First hole band in a continuum model of twisted bilayer MoTe₂ at 3.7°, with a 20 meV bias

Take a moiré period of 5.5 nm and a mass of 0.6 mₑ, rounded so that a wave p = (h, j), in reciprocal vectors 60° apart, costs 110|p|² = 110(h² + hj + j²) meV. Summing over g = (1, 0), (−1, 1), (0, −1), and with illustrative couplings, one valley's holes see −42 Σ cos(g·r + 50°) + 10 in layer 1 and −42 Σ cos(g·r − 50°) − 10 in layer 2. Tunnelling out of layer 2 multiplies by −24 Σ exp(iq·r), over q = (−1/3, −1/3), (2/3, −1/3), (−1/3, 2/3). Bloch vector k has p = k + G + K in layer 1 and k + G − K in layer 2, with K = (1/3, 1/3). G is any reciprocal vector. With bands E₁(k) ≤ E₂(k) ≤ …, bound the first one's width W and the gap Δ = min E₂ − max E₁, and test whether the band is topological.

Bounds not marked as approximate are rounded outwards (lower ones down, upper ones up), scaled squared distances up and margins down. Percentages and bounds on W and Δ come from the printed numbers.

The potential is at least −91 and the tunnelling at most 72 in norm, so H ≥ 110|p|² − 163. Using that on the waves beyond a cutoff, in the Schur complement, gives a lower matrix to set against Ritz's. At Γ and ±K, combine each wave with its turns by 120°, which takes (1, 0) to (−1, 1), and by 240°, weighted by 1, ωᵐ and ω²ᵐ, with ω = exp(2πi/3). H conserves this rotation index m, and the waves with |p|² ≤ 1/3 give these small matrices:

k | m | layer: diagonal entry | size of coupling | lowest level ≤ | with more waves
Γ | 0 | 1: 110/3 + 10 − 42 cos 50° ≈ 19.67; 2: 110/3 − 10 − 42 cos 50° ≈ −0.33 | 48 | −39.36 | [−56.93, −56.92]
Γ | 1 | 1: 110/3 + 10 − 42 cos 170° ≈ 88.03; 2: 110/3 − 10 − 42 cos 170° ≈ 68.03 | 24 | 52.03 | [14.60, 14.61]
Γ | 2 | 1: 110/3 + 10 − 42 cos 290° ≈ 32.302; 2: 110/3 − 10 − 42 cos 290° ≈ 12.302 | 24 | −3.69 | [−9.11, −9.10]
K | 0 | 1: 110/3 + 10 − 42 cos 50° ≈ 19.67; 2: −10 | 24√3 | −39.30 | [−63.78, −63.77]
K | 1 | 1: 110/3 + 10 − 42 cos 290° ≈ 32.302 | – | 32.31 | [12.67, 12.68]
K | 2 | 1: 110/3 + 10 − 42 cos 170° ≈ 88.03 | – | 88.03 | [28.61, 28.62]
−K | 0 | 1: 10; 2: 110/3 − 10 − 42 cos 50° ≈ −0.33 | 24√3 | −37.05 | [−61.15, −61.14]
−K | 1 | 2: 110/3 − 10 − 42 cos 290° ≈ 12.302 | – | 12.31 | [−2.29, −2.28]
−K | 2 | 2: 110/3 − 10 − 42 cos 170° ≈ 68.03 | – | 68.03 | [22.57, 22.58]

In the whole zone |k| ≤ 1/√3, and one lower matrix serves for all levels below 14 if the omitted waves lie higher:

waves | omitted waves at least | upper − lower for E₁ and E₂ at the corners
24 | 110(√(13/3) − 1/√3)² − 163 ≈ 86 | up to about 11
42 | 110(√(19/3) − 1/√3)² − 163 ≈ 251 | up to about 0.22
72 | 110(√(31/3) − 1/√3)² − 163 ≈ 602 | up to about 0.0012

The rotations and a mirror with complex conjugation leave 1/6 of the zone, a triangle with corners Γ = (0, 0), K′ = (2/3, −1/3) and K = (1/3, 1/3) (K′ is equivalent to −K). Cut it into cells, and let μ ≤ E₁ be the lower matrix's least eigenvalue. For any point c, μ − 110|k − c|² is concave in k, so its least value at the corners bounds the whole cell. With rounded entries, four triangles give E₁ ≥ −68.87:

corners | μ there | c | 110 × squared distance to c | least difference
Γ, (1/3, −1/6), (1/6, 1/6) | −56.93, −59.73, −60.76 | (0.22, 0.02) | 5.86, 2.92, 1.82 | −62.79
(1/6, 1/6), (1/3, −1/6), K | −60.76, −59.73, −63.78 | (0.33, 0.12) | 2.34, 8.94, 5.09 | −68.87
(1/3, −1/6), (1/2, 0), K | −59.73, −61.94, −63.78 | (0.33, 0.12) | 8.94, 2.52, 5.09 | −68.87
(1/3, −1/6), K′, (1/2, 0) | −59.73, −61.15, −61.94 | (0.53, −0.15) | 4.65, 3.00, 2.08 | −64.38

From above, freeze each cell's lowest state at its centre. Its energy is convex in k, so the corners prove E₁ ≤ −51.24:

corners | frozen state's energy there
Γ, (1/3, −1/6), (1/6, 1/6) | −52.83, −56.14, −56.87
(1/6, 1/6), (1/3, −1/6), K | −59.88, −51.24, −58.33
(1/3, −1/6), (1/2, 0), K | −52.07, −61.19, −57.52
(1/3, −1/6), K′, (1/2, 0) | −57.20, −58.17, −58.51

E₂ is bounded from below like E₁, after adding to the lower matrix a large multiple of the projector on the centre's lowest state, which has rank one. Conversely, E₁ ≤ −63.7748 at K, E₁ ≥ −56.9235 at Γ and E₂ ≤ −9.1097 at Γ, so Δ ≤ 47.8138 and W ≥ 6.8513. The slack is the distance to that, as a share of it. Now bisect the worst cell repeatedly, each half keeping its parent's bound if that is better. Here the corner values and distances aren't rounded.

triangles, at most | min E₁ ≥ | max E₁ ≤ | min E₂ ≥ | W ≤ | slack | time
4 | −68.78 | −51.24 | −11.11 | 17.54 | 156% | 0.2 s
16 | −63.85 | −56.63 | −9.12 | 7.22 | 5.4% | 0.6 s
64 | −63.7753 | −56.9234 | −9.1123 | 6.8519 | 0.0088% | 1.7 s

So 6.8513 ≤ W ≤ 6.8519 and 47.8111 ≤ Δ ≤ 47.8138 meV. The band is isolated, with Δ/W ≥ 6.9, and has m = 0, 0 and 0 at Γ, K and −K. Up to sign, their sum is the Chern number modulo 3, so that is a multiple of 3, perhaps zero.

As the phase varies from its 50°, these are the lowest state's m and the least margin by which it lies below the next:

phase | Γ | K | −K
10° | 0, by 84 | 0, by 103 | 0, by 94
40° | 0, by 60 | 0, by 86 | 0, by 71
70° | 0, by 17 | 0, by 54 | 0, by 30
100° | 2, by 26 | 0, by 33 | 0, by 2.1
130° | 2, by 28 | 0, by 30 | 1, by 4.0
160° | 2, by 24 | 0, by 35 | 0, by 2.3

So bands 1 and 2 touch at Γ between 70 and 100°, and at −K between 100 and 130°, and at −K between 130 and 160°.